Rydberg blockade on a 19-site patch of the kagome lattice, at detuning Δ = 4

19 atoms sit on a triangular grid of spacing 1 (dots are empty):
 .   1   .   2   .   3
   4   5   6   7   8
 9   .  10   .  11   .
  12  13  14  15  16
 .  17   .  18   .  19
A radius of 1.3 blockades 28 pairs. No such pair may be doubly excited. In units of half the Rabi frequency, H = −Σ σˣᵢ − Δk on the allowed configurations, where k counts excited atoms and Δ = 4. Bound the lowest energy E₀.

Bounds, including those on Hψ/ψ, ⟨k⟩ and the cliques' levels, are rounded outwards (lower ones down, upper ones up). Widths come from the printed bounds.

Keeping the blockade only inside the cliques {1,4,5}, {2,6,7}, {3,8}, {9}, {10,13,14}, {11,15,16}, {12,17}, {18}, {19} enlarges the space, which can only lower the energy. Each clique is then a superatom whose drive grows as √size, with lowest level −(4 + √(16 + 4×3))/2 > −4.646, −(4 + √(16 + 4×2))/2 > −4.45 and −(4 + √(16 + 4×1))/2 > −4.237, so E₀ ≥ −4×4.646 − 2×4.45 − 3×4.237 = −40.195.

Off-diagonal elements are ≤ 0, so E₀ ≥ min Hψ/ψ for any ψ > 0 (Barta). The N(k) configurations with k excitations leave at most F(k) atoms free to be excited. Take ψ = 2.09ᵏ. Then Hψ/ψ (last column) is lowest for an excited set that leaves the most free:
k | N | such a set | its free atoms | F | −k/2.09 − 4k − 2.09F ≥
0 | 1 | {} | {1…19} | 19 | −39.71
1 | 19 | {3} | {1,2,4,5,6,7,9…19} | 17 | −40.01
2 | 143 | {3,19} | {1,2,4,5,6,7,9…15,17,18} | 15 | −40.31
3 | 550 | {1,3,9} | {2,6,7,10,11,13…19} | 12 | −38.52
4 | 1165 | {1,3,9,17} | {2,6,7,10,11,14,15,16,18,19} | 10 | −38.82
5 | 1366 | {1,3,9,17,19} | {2,6,7,10,11,14,15,18} | 8 | −39.12
6 | 844 | {1,2,3,9,10,17} | {11,15,16,18,19} | 5 | −37.33
7 | 244 | {1,2,3,9,10,17,18} | {11,16,19} | 3 | −37.62
8 | 28 | {1,2,3,9,10,11,17,18} | {19} | 1 | −37.92
9 | 1 | {1,2,3,9,10,11,17,18,19} | {} | 0 | −40.31
So this ψ gives E₀ ≥ −40.31. From above, ψ = 11.4ᵏ weights the rows by N×129.96ᵏ, mostly k = 7 (1.17%), k = 8 (17.51%) and k = 9 (81.28%). The unrounded weights give ⟨k⟩ ≥ 8.800, so E₀ ≤ −(4 + 2/11.4)⟨k⟩ ≤ −36.74.

Now let ψ be any function of k. Barta gives E₀ ≥ −38.61 if every ratio r(k) = ψ(k+1)/ψ(k) has F(k)r(k) ≤ 38.61 − 4k − k/r(k−1). Rounding each down:
  r(0) = 38.61/19 → 2.032
  r(1) = (38.61 − 4 − 1/2.032)/17 → 2.006
  r(2) = (38.61 − 8 − 2/2.006)/15 → 1.974
  r(3) = (38.61 − 12 − 3/1.974)/12 → 2.09
  r(4) = (38.61 − 16 − 4/2.09)/10 → 2.069
  r(5) = (38.61 − 20 − 5/2.069)/8 → 2.024
  r(6) = (38.61 − 24 − 6/2.024)/5 → 2.329
  r(7) = (38.61 − 28 − 7/2.329)/3 → 2.534
  r(8) = (38.61 − 32 − 8/2.534)/1 → 3.452
and finally 38.61 − 36 − 9/3.452 ≈ 0.0028 ≥ 0. This is a tridiagonal eigenproblem with squared off-diagonals (k+1)F(k) = 19, 34, 45, 48, 50, 48, 35, 24, 9. Rayleigh's upper bound replaces F(k) by its mean (k+1)N(k+1)/N(k), giving 19, 2²×143/19 ≈ 30.1, 3²×550/143 ≈ 34.6, 4²×1165/550 ≈ 33.9, 5²×1366/1165 ≈ 29.3, 6²×844/1366 ≈ 22.2, 7²×244/844 ≈ 14.2, 8²×28/244 ≈ 7.34, 9²×1/28 ≈ 2.89.

Or each excited atom brings its own factor:
atoms | neighbours | factor | true occupation ≈
3, 19 | 3: {8} | 3.84 | 0.95
1, 17 | 1: {4,5} | 3.78 | 0.95
2, 18 | 2: {6,7} | 3.78 | 0.95
9 | 9: {4,12} | 3.81 | 0.95
4, 12 | 4: {1,5,9} | 0.42 | 0.0002
8, 16 | 8: {3,7,11} | 0.42 | 0.0002
5, 13 | 5: {1,4,6,10} | 0.42 | 0.0002
6, 14 | 6: {2,5,7,10} | 0.42 | 0.0002
7, 15 | 7: {2,6,8,11} | 0.42 | 0.0002
10 | 10: {5,6,13,14} | 3.78 | 0.95
11 | 11: {7,8,15,16} | 3.78 | 0.95
Of the 4361 configurations, none is worse than the first of these three:
  {3,19} excited, {1,2,4,5,6,7,9…15,17,18} free: −8 − 2/3.84 − 6×3.78 − 8×0.42 − 3.81 ≥ −38.371
  {1,2,3,9,10,11,17,18,19} excited, none free: −36 − 6/3.78 − 2/3.84 − 1/3.81 ≥ −38.371
  {3} excited, {1,2,4,5,6,7,9…19} free: −4 − 1/3.84 − 6×3.78 − 9×0.42 − 3.81 − 3.84 ≥ −38.371
So E₀ ≥ −38.371, against −40.31 with one factor.

Barta's and Rayleigh's bounds, each optimized separately, with parameters counted after symmetry and widths relative to the 2.13113 that driving provably gains below −36:
  ψ(k), from the two tridiagonal eigenvalues (9 parameters): [−38.6080, −36.7640], 87%
  a factor per excited atom (11 parameters): [−38.3690, −38.1309], 11%
  × a function of k (19 parameters, 0.1 s): [−38.1681, −38.1310], 1.7%
  × a factor per free atom (27 parameters, 1 s): [−38.1324, −38.1311], 0.061%
  × pair factors at distance 2 in the blockade graph (42 parameters, 1 s): [−38.13204, −38.13113], 0.043%
  eigenvector (all 4361 configurations): [−38.13114, −38.13113]

Eigenvectors also give E₀ ≥ −36.0086 at Δ = 3.75 and −40.2669 at 4.25. By concavity in Δ, the ground state's ⟨k⟩ lies between 4(38.13113 − 36.0086) = 8.49012 and 4(40.2669 − 38.13113) = 8.54308. So a measurement finds the one maximum independent set with probability ≥ ⟨k⟩ − 8 ≥ 0.49012 (numerically 0.61).